Cutting a C₁₈H₁₄ hydrocarbon with three hexagons into fragments: lower bounds in the extended Hubbard model

The molecule is C₁₈H₁₄, with the SMILES C=Cc1cc(C=C)c2cc3ccccc3cc2c1. Its 18 carbons, numbered in that order, have one π orbital each, and the 20 bonds are 1–2–…–7, 8–9–…–18, 3–18, 5–8, 8–17 and 10–15. The Hamiltonian is H = −t Σ hᵢⱼ + U Σ nᵢ↑nᵢ↓ + V Σ (nᵢ − 1)(nⱼ − 1), where hᵢⱼ = Σσ (c†ᵢσ cⱼσ + h.c.) hops along a bond. Here t = 1, U = 4 and V = 1 on the bonds, so energies are in units of t.

We bound E₀, the lowest energy of this finite lattice model with 18 π electrons, using interacting pieces of at most six atoms.

Bounds are rounded outwards (lower ones down, upper ones up). Gaps and percentages come from the printed numbers.

From above, the best determinant found, which breaks spin symmetry with |n↑ − n↓| up to 0.78, gives −11.354 and a matrix-product state of bond dimension 200 gives E₀ ≤ −13.293, with a hopping energy of −21.0. For a lower bound, put xᵢ = nᵢ − 1 and qᵢ = xᵢ²/2. Since Σxᵢ = 0, the on-site terms equal 4Σqᵢ. If H is cut into pieces, E₀ is at least the sum of their lowest eigenvalues, each taken over all electron numbers N and spins S (Anderson's bound).

Start with the bonds. Each term is shared equally among those of the 20 pieces that contain it. Like pieces share a row.

piece | how many | N, S | energy ≥
−h₁₂ + 4q₁ + 2q₂ + x₁x₂ | 2 | 2, 0 | −1.2361
−h₂₃ + 2q₂ + (4/3)q₃ + x₂x₃ | 12 | 2, 0 | −1.6943
−h₅₈ + (4/3)(q₅ + q₈) + x₅x₈ | 3 | 2, 0 | −1.8403
−h₁₁,₁₂ + 2(q₁₁ + q₁₂) + x₁₁x₁₂ | 3 | 2, 0 | −1.5616

So E₀ ≥ −2×1.2361 − 12×1.6943 − 3×1.8403 − 3×1.5616 = −33.0095. The pieces' ground states disagree: ⟨q₂⟩ is 0.138 in {1, 2} but 0.209 in {2, 3} (the trial state has 0.124). Moving a little of a term to the piece where it contributes the higher energy raises the sum.

The next table tunes the shares, then adds a free-electron piece that spans the whole graph (its minimum is −Σ|one-electron levels|), and then lets overlapping pieces trade terms Sᵢ·Sⱼ, xᵢxⱼ and longer hops that cancel in the sum. A piece that lies inside a larger one is dropped. A linking piece is a bond that those rings miss, with its neighbours if that makes at most six.

pieces | how many | atoms in each | equal | tuned | free piece | trades | gap/hopping energy | seconds
bonds | 20 | 2 | −33.01 | −32.80 | −21.68 | −21.68 | 40% | 3.3
stars (an atom and its neighbours) | 16 | 3–4 | −18.62 | −15.76 | −15.76 | −15.65 | 11% | 5.3
connected triples | 28 | 3 | −21.00 | −18.40 | −17.43 | −17.37 | 19% | 14
hexagons with linking pieces | 5 | 5–6 | −16.67 | −16.19 | −15.88 | −15.64 | 11% | 13
connected sets of four | 45 | 4 | −20.75 | −15.64 | −15.64 | −15.10 | 8.6% | 69
bonds with all their neighbours | 18 | 4–6 | −18.45 | −15.17 | −15.17 | −14.48 | 5.7% | 43

For the bonds with all their neighbours, the three steps remove 64%, 0% and 13% of the equal shares' gap. The connected sets of four end above the hexagons with linking pieces, although the latter have up to six atoms.

Here is a whole certificate on the stars, with the shares from the column “tuned” rounded. A piece's slack is its mean in the trial state less its bound.

piece | copies | N, S | energy ≥ | slack
−h₁₂ − 0.6h₂₃ + 4q₁ + 3.9q₂ − 0.1q₃ + x₁x₂ + 0.3x₂x₃ | 1 | 3, 1/2 | −1.261 | 0.033
−0.4h₂₃ − 0.7h₃₄ − 0.8h₃,₁₈ + 0.1q₂ + 3.9q₃ + 0.3q₄ + 0.8q₁₈ + 0.7x₂x₃ + 0.5x₃x₄ + 0.6x₃x₁₈ | 1 | 4, 1 | −1.523 | 0.221
−0.3(h₃₄ + h₄₅) + 0.1q₃ + 3q₄ + 0.2q₅ + 0.5x₃x₄ + 0.4x₄x₅ | 1 | 3, 1/2 | −0.434 | 0.133
−0.2(h₃,₁₈ + h₁₇,₁₈) + 0.1(q₃ + q₁₇) + 2.5q₁₈ + 0.4(x₃x₁₈ + x₁₇x₁₈) | 1 | 3, 1/2 | −0.258 | 0.108
−0.7h₄₅ − 0.4h₅₆ − 0.5h₅₈ + 0.7q₄ + 3.9q₅ + 0.2q₆ + 0.6x₄x₅ + 0.7x₅x₆ + 0.5x₅x₈ | 1 | 3, 1/2 or 5, 1/2 | −1.219 | 0.214
−0.6h₅₆ − h₆₇ − 0.2q₅ + 3.8q₆ + 4q₇ + 0.3x₅x₆ + x₆x₇ | 1 | 2, 0 or 4, 0 | −1.292 | 0.036
−0.5(h₅₈ + h₈,₁₇) − 0.7h₈₉ + 0.1(q₅ + q₁₇) + 3.9q₈ + 0.7q₉ + 0.5(x₅x₈ + x₈x₁₇) + 0.6x₈x₉ | 1 | 4, 1 | −1.287 | 0.233
−0.3(h₈₉ + h₉,₁₀) + 0.1(q₈ + q₁₀) + 2.8q₉ + 0.4(x₈x₉ + x₉x₁₀) | 1 | 3, 1/2 | −0.457 | 0.135
−0.5h₈,₁₇ − 0.8(h₁₆,₁₇ + h₁₇,₁₈) + 0.8q₁₆ + 3.7q₁₇ + 0.7q₁₈ + 0.5x₈x₁₇ + 0.6(x₁₆x₁₇ + x₁₇x₁₈) | 1 | 4, 1 | −1.716 | 0.301
−0.7h₉,₁₀ − 0.6h₁₀,₁₁ − 0.5h₁₀,₁₅ + 0.5q₉ + 3.9q₁₀ + 0.3q₁₁ + 0.6(x₉x₁₀ + x₁₀x₁₁) + 0.5x₁₀x₁₅ | 1 | 3, 1/2 or 5, 1/2 | −1.419 | 0.237
−0.4(h₁₀,₁₁ + h₁₁,₁₂) + 3q₁₁ + 0.4q₁₂ + 0.4(x₁₀x₁₁ + x₁₁x₁₂) | 1 | 3, 1/2 | −0.653 | 0.136
−0.5h₁₀,₁₅ − 0.7h₁₄,₁₅ − 0.8h₁₅,₁₆ + 0.3q₁₄ + 3.9q₁₅ + 0.9q₁₆ + 0.5x₁₀x₁₅ + 0.6x₁₄x₁₅ + 0.7x₁₅x₁₆ | 1 | 3, 1/2 or 5, 1/2 | −1.618 | 0.279
−0.6h₁₁,₁₂ − 0.5h₁₂,₁₃ + 0.7q₁₁ + 3.7q₁₂ − 0.1q₁₃ + 0.6x₁₁x₁₂ + 0.5x₁₂x₁₃ | 1 | 2, 0 or 4, 0 | −0.954 | 0.137
−0.5h₁₂,₁₃ − 0.6h₁₃,₁₄ − 0.1q₁₂ + 3.7q₁₃ + 0.7q₁₄ + 0.5x₁₂x₁₃ + 0.6x₁₃x₁₄ | 1 | 2, 0 or 4, 0 | −0.954 | 0.136
−0.4h₁₃,₁₄ − 0.3h₁₄,₁₅ + 0.4q₁₃ + 3q₁₄ + 0.4(x₁₃x₁₄ + x₁₄x₁₅) | 1 | 3, 1/2 | −0.534 | 0.108
−0.2(h₁₅,₁₆ + h₁₆,₁₇) + 0.1(q₁₅ + q₁₇) + 2.3q₁₆ + 0.3x₁₅x₁₆ + 0.4x₁₆x₁₇ | 1 | 3, 1/2 | −0.268 | 0.105

So E₀ ≥ −1.261 − 1.523 − 0.434 − 0.258 − 1.219 − 1.292 − 1.287 − 0.457 − 1.716 − 1.419 − 0.653 − 1.618 − 0.954 − 0.954 − 0.534 − 0.268 = −15.847. The slacks add up to 2.552, which is this certificate's gap up to rounding, and 12% of that lies in the piece on {8, 16, 17, 18}. The best entry in the table of all the cuts gives −14.48 ≤ E₀ ≤ −13.293.